Two bosons and an impurity in a one-dimensional trap

Two identical bosons A of mass 2 and an atom B of mass 3 move on a continuous line, each in a harmonic trap with ħ = ω = 1. Pairs repel by gδ(x − x′), with g(AA) = 5 and g(AB) = 2. E is the third level of even parity of the internal motion, without the centre of mass's ½.

Bounds are rounded outwards (lower ones down, upper ones up). Gaps come from the printed numbers.

In mass-scaled coordinates this is a plane oscillator, where a pair of reduced mass μ makes a δ line of strength γ = g√μ: 5√1 = 5.0000 for AA and 2√(6/5) = 2.1909 for AB. Each ordering fills a wedge of angle φ, with cos²φ = 1 × (6/5)/2² = 3/10 (56.789°) for AAB and cos²φ = (6/5) × (6/5)/3² = 4/25 (66.422°) for ABA. Free levels are 1, 3, 3, 5, 5, 5, 7, 7, …, and hard cores on all three pairs give 3 + 180°/66.422° in ABA, so 3 ≤ E ≤ 5.710.

In the free states with (2, 0) and (0, 2) quanta along and across AA, √π V = 5.0000 × [[1, 0], [0, 1/2]] + 2 × 2.1909 × [[67/200, 63/200], [63/200, 107/200]] ≈ [[6.468, 1.380], [1.380, 4.844]], with eigenvalues 4.055 and 7.257, so first order estimates 3 + 7.257/√π = 7.094, beyond even the hard-core value.

Weinstein weakens each line by letting it act on only n Hermite modes. With G their free resolvent, each negative eigenvalue of 1/γ + G(ε) is a level lifted above ε. Take ε = 4.16 and the mode exp(−x²/2), which leaves 3.66 for the motion across. On one line G = Γ(−1.58)/2Γ(−1.08) = 0.09448. Between lines √π G = Σⱼ C(2j, j) 4⁻ʲ cos²ʲφ/(2j + 1 − ε):
AA and AB: −1/3.16 − (3/20)/1.16 + (27/800)/0.84 + (27/3200)/2.84 + 0.00221/4.84 + …, so the whole series gives G = −0.22683
AB and the other AB: −1/3.16 − (2/25)/1.16 + (6/625)/0.84 + (4/3125)/2.84 + 0.000179/4.84 + …, so G = −0.21073.
On AA and the normalized sum of the AB modes (whose coupling to AA gains √2), 1/γ + G = [[0.20000 + 0.09448, −0.32079], [−0.32079, 0.45644 + 0.09448 − 0.21073]], with eigenvalues −0.0043 and 0.639. Of three free levels under 4.16, two can stay, so E ≥ 4.16. At 4.21, [[0.325, −0.311], [−0.311, 0.376]] lifts zero of three, too few.

Rayleigh–Ritz with polynomials in each wedge's polar coordinates gives upper bounds. Gaps are relative to the shift from 3, about 1.74.
n | trial functions | lower | upper | gap | time
1 | hard cores | 4.16 | 5.71 | 89% | 80 ms
2 | 15 | 4.23 | 5.36 | 65% | 90 ms
4 | 45 | 4.711 | 4.738 | 1.6% | 0.10 s
8 | 91 | 4.7327 | 4.7374 | 0.27% | 0.13 s
16 | 191 | 4.7361 | 4.7374 | 0.075% | 0.25 s
32 | 305 | 4.73696 | 4.73731 | 0.020% | 0.57 s
So 4.73696 ≤ E ≤ 4.73731. Eight modes give 4.015 without AA (whose trial ⟨V⟩ is 0.142) and 3.796 without AB (whose trial ⟨V⟩ is 0.557).

The same methods enclose the other low levels of this symmetry.
level | free | bounds (lower at n = 8) | all cores hard
lowest | 1 | [2.8693, 2.8707] | 1 + 180°/66.422° ≈ 3.710 in ABA
second | 3 | [3.767362, 3.767402] | 1 + 180°/56.789° ≈ 4.170 in AAB
fourth | 5 | [5.72506, 5.72519] | 3 + 180°/56.789° ≈ 6.170 in AAB
fifth | 5 | [6.367751, 6.367782] | 1 + 360°/56.789° ≈ 7.339 in AAB
sixth | 5 | [6.624, 6.635] | 5 + 180°/66.422° ≈ 7.710 in ABA

Scaling all couplings:
g(AA), g(AB) | lower at n = 16 | upper
0.5, 0.2 | 3.363580 | 3.363625
2.5, 1 | 4.23320 | 4.23415
10, 4 | 5.16511 | 5.16578
50, 20 | 5.610556 | 5.610621